Bounds from closed walks for the Hubbard model on the lonsdaleite lattice at n = 1

Spin-½ electrons move on an infinite three-dimensional lattice with sites A, B, C and D in each cell. Each cell's bonds, with the far end's cell offset in brackets, are of two types:
  α: A–B, C–D
  β: B–C, C–B(1,0,0), C–B(0,1,0), D–A(0,0,1), D–A(1,0,1), D–A(0,1,1)
Each site has four bonds.

  H = −Σ_bonds t T_ij + Σ_sites U d_i,

with T_ij = Σ_σ (c†_iσ c_jσ + h.c.), n_i = n_i↑ + n_i↓ and d_i = n_i↑ n_i↓. Here t = 1 and U = 1. There is n = 1 electron per site, and e is the ground-state energy per site. What do closed walks prove about e and ⟨d⟩?

Bounds are rounded outwards (lower ones down, upper ones up). Gaps come from the printed bounds.

The Langer–Mattis bound. The lattice is bipartite, with A and C on one side and B and D on the other, so averaging over particle–hole conjugation makes every ⟨n_iσ⟩ = ½. Then b_iσ = (2n_i,−σ − 1)c_iσ has {b, b†} = 1 and ⟨{c, b†}⟩ = 0, so c and b obey Pauli's principle as two orbitals would. Since d = (c†b + b†c)/4 + n_σ/2, H is quadratic in them apart from U/4 per site, and a level ε of the hopping matrix gives the block [[ε, 0.125], [0.125, 0]] for each spin. Filling the negative levels gives
  e ≥ 0.25 − avg √(ε² + 0.0625),
where avg is the mean over that matrix's spectrum. The Fermi sea in a staggered magnetic field ±Δ has ⟨d_i⟩ = ¼ − m_i², m_i being its staggered shift of ⟨n_i↑⟩. With |U|m² ≥ 2Δm − Δ²/|U|,
  e ≤ 0.25 + Δ² − avg √(ε² + Δ²).

At wave vector k the levels solve ε⁴ − (8 + 4 cos k₁ + 4 cos k₂ + 4 cos(k₁ − k₂))ε² + 16 + 16 cos k₁ + 16 cos k₂ − 6 cos k₃ + 2 cos 2k₁ + 4 cos(k₁ + k₂) − 2 cos(k₁ + k₃) − 2 cos(k₁ − k₃) + 16 cos(k₁ − k₂) + 2 cos 2k₂ − 2 cos(k₂ + k₃) − 2 cos(k₂ − k₃) + 4 cos(2k₁ − k₂) − 2 cos(k₁ − k₂ + k₃) − 2 cos(k₁ − k₂ − k₃) + 4 cos(k₁ − 2k₂) + 2 cos(2k₁ − 2k₂) = 0. Let w count the walks of j steps to each site. Then Σw², averaged over the start, is M_2j = avg ε^2j.
  From A (and likewise B, C and D), by j:
    1: 1 on D(−1,0,−1), D(0,−1,−1), D(0,0,−1), B. Σw² = 4.
    2: 4 on A; 1 on C(−1,0,−1), A(−1,0,0), C(−1,0,0), A(−1,1,0), C(0,−1,−1), A(0,−1,0), C(0,−1,0), C(0,0,−1), C, A(0,1,0), A(1,−1,0), A(1,0,0). Σw² = 28.
    3: 7 on 4 sites; 3 on B(0,0,−1); 2 on 9 sites; 1 on 15 sites. Σw² = 256.
    4: 28 on A; 12 on 12 sites; 4 on 6 sites; 3 on A(0,0,−1), A(0,0,1); 2 on 18 sites; 1 on 18 sites. Σw² = 2716.
    5: 64 on 4 sites; 39 on B(0,0,−1); 30 on 9 sites; 19 on 6 sites; 17 on 9 sites; 6 on 9 sites; 5 on 3 sites; 4 on 6 sites; 3 on 19 sites; 2 on 12 sites; 1 on 18 sites. Σw² = 31504.
    6: 256 on A; 141 on 12 sites; 72 on 6 sites; 54 on A(0,0,−1), A(0,0,1); 42 on 18 sites; 27 on 12 sites; 24 on 6 sites; 9 on 12 sites; 6 on 18 sites; 5 on 6 sites; 3 on 36 sites; 2 on 6 sites; 1 on 18 sites. Σw² = 387136.
So M_2 = 4, M_4 = 28, M_6 = 256, M_8 = 2716, M_10 = 31504 and M_12 = 387136.

In x = ε², the square root has negative even derivatives and positive odd ones. So Gauss's quadrature overestimates its mean, and Radau's, with an extra node at x = 0, underestimates it.
  One Gauss node, at M_2: e ≥ 0.25 − √(4 + 0.0625) ≥ −1.7656.
  One Radau node, at M_4/M_2 = 7 with weight M_2²/M_4 = 4/7, and Δ = 0.24: 0.25 + 0.0576 − (3/7) × 0.24 − (4/7)√(7 + 0.0576) gives e ≤ −1.3133.
More nodes are zeros of the orthogonal polynomials P_(j+1) = εP_j − a_j P_(j−1), with a_j = 4, 3, 5, 3.4, 371/85, 23635/6307. Each sum is of weight × square root, and its bound is certified from unrounded values.
  Gauss, to M_6: x² − 12x + 20 = 0 at 2.00000 and 10.00000; 0.75000 × 1.43614 + 0.25000 × 3.17214 ≈ 1.87014, so e ≥ −1.6202.
  Radau, to M_8, Δ = 0.14: 5x² − 77x + 219 = 0 at 3.76427 and 11.63573; 0.23288 × 0.14000 + 0.62581 × 1.94522 + 0.14131 × 3.41399 ≈ 1.73237, so e ≤ −1.4627.
  Gauss, to M_10: 17x³ − 336x² + 1635x − 1484 = 0 at 1.174113, 5.823479 and 12.767114; 0.519232 × 1.112031 + 0.395709 × 2.426104 + 0.085059 × 3.581845 ≈ 1.842101, so e ≥ −1.5922.
  Radau, to M_12, Δ = 0.1: 371x³ − 8723x² + 57092x − 93281 = 0 at 2.46478, 7.56767 and 13.47969; 0.15203 × 0.10000 + 0.53929 × 1.57314 + 0.25206 × 2.75276 + 0.05662 × 3.67283 ≈ 1.76540, so e ≤ −1.5054.
Walks of 16 steps give −1.5825 ≤ e ≤ −1.5235, and of 24 steps give −1.5767 ≤ e ≤ −1.5379, and of 32 steps give −1.5750 ≤ e ≤ −1.5432, in <0.1 s. By Radau's rule the lower formula is at most −1.5728.

Anderson's bound instead spreads one cell of H − μN over equivalent terms of an operator h on the sites A000 B000 C000 D000 B010 B100, numbered from 1, and takes its lowest level over all particle numbers. Sites are named by position, so B100 is site B of cell (1,0,0). The best weights, at μ = 0.5, round to
  h = −2 T_34 − 2 T_23 − 4(T_35 + T_36)/2 + 4 d_3 − 2 n_3.
With 0, 1, 2, … electrons the lowest levels are about 0.00, −5.12, −9.062, −9.062, −9.062, −9.062, −9.062, −9.062, −9.062, −9.062, −9.062, −5.12, 0.00. The proved minimum gives e ≥ [−9.0623 + 0.5 × 4]/4 ≥ −1.7656.
Below, U varies, and the best bounds' gap is relative to |upper bound|.
U | Langer–Mattis | cluster | upper bound | gap
0.25 | −1.7404 | −1.9385 | −1.7301 | 0.60%
0.5 | −1.6824 | −1.8790 | −1.6678 | 0.88%
1 | −1.5750 | −1.7656 | −1.5432 | 2.1%
2 | −1.3905 | −1.5616 | −1.2949 | 7.4%
4 | −1.1114 | −1.2361 | −0.8645 | 29%
The cluster is better in no row. At large U the two formulas tend to −8/|U| and −4/|U|.

Thus, at U = 1, −1.5750 ≤ e ≤ −1.5432. The lower bound comes from walks of 32 steps, by a separate certificate that is not shown. Since e is concave in U with slope ⟨d⟩, the chord to U = 2 gives ⟨d⟩ ≥ (−1.3905 + 1.5432)/1 ≥ 0.152, and that to U = 0 gives ⟨d⟩ ≤ (−1.5432 + 1.8014)/1 ≤ 0.259, no better than the obvious ¼. The bound −1.8014 at U = 0 is from the same Gauss rule. Uncertified, the 32-step lower bound's slope is 0.204, and a mean-field state with about the energy of the upper bound has 0.250.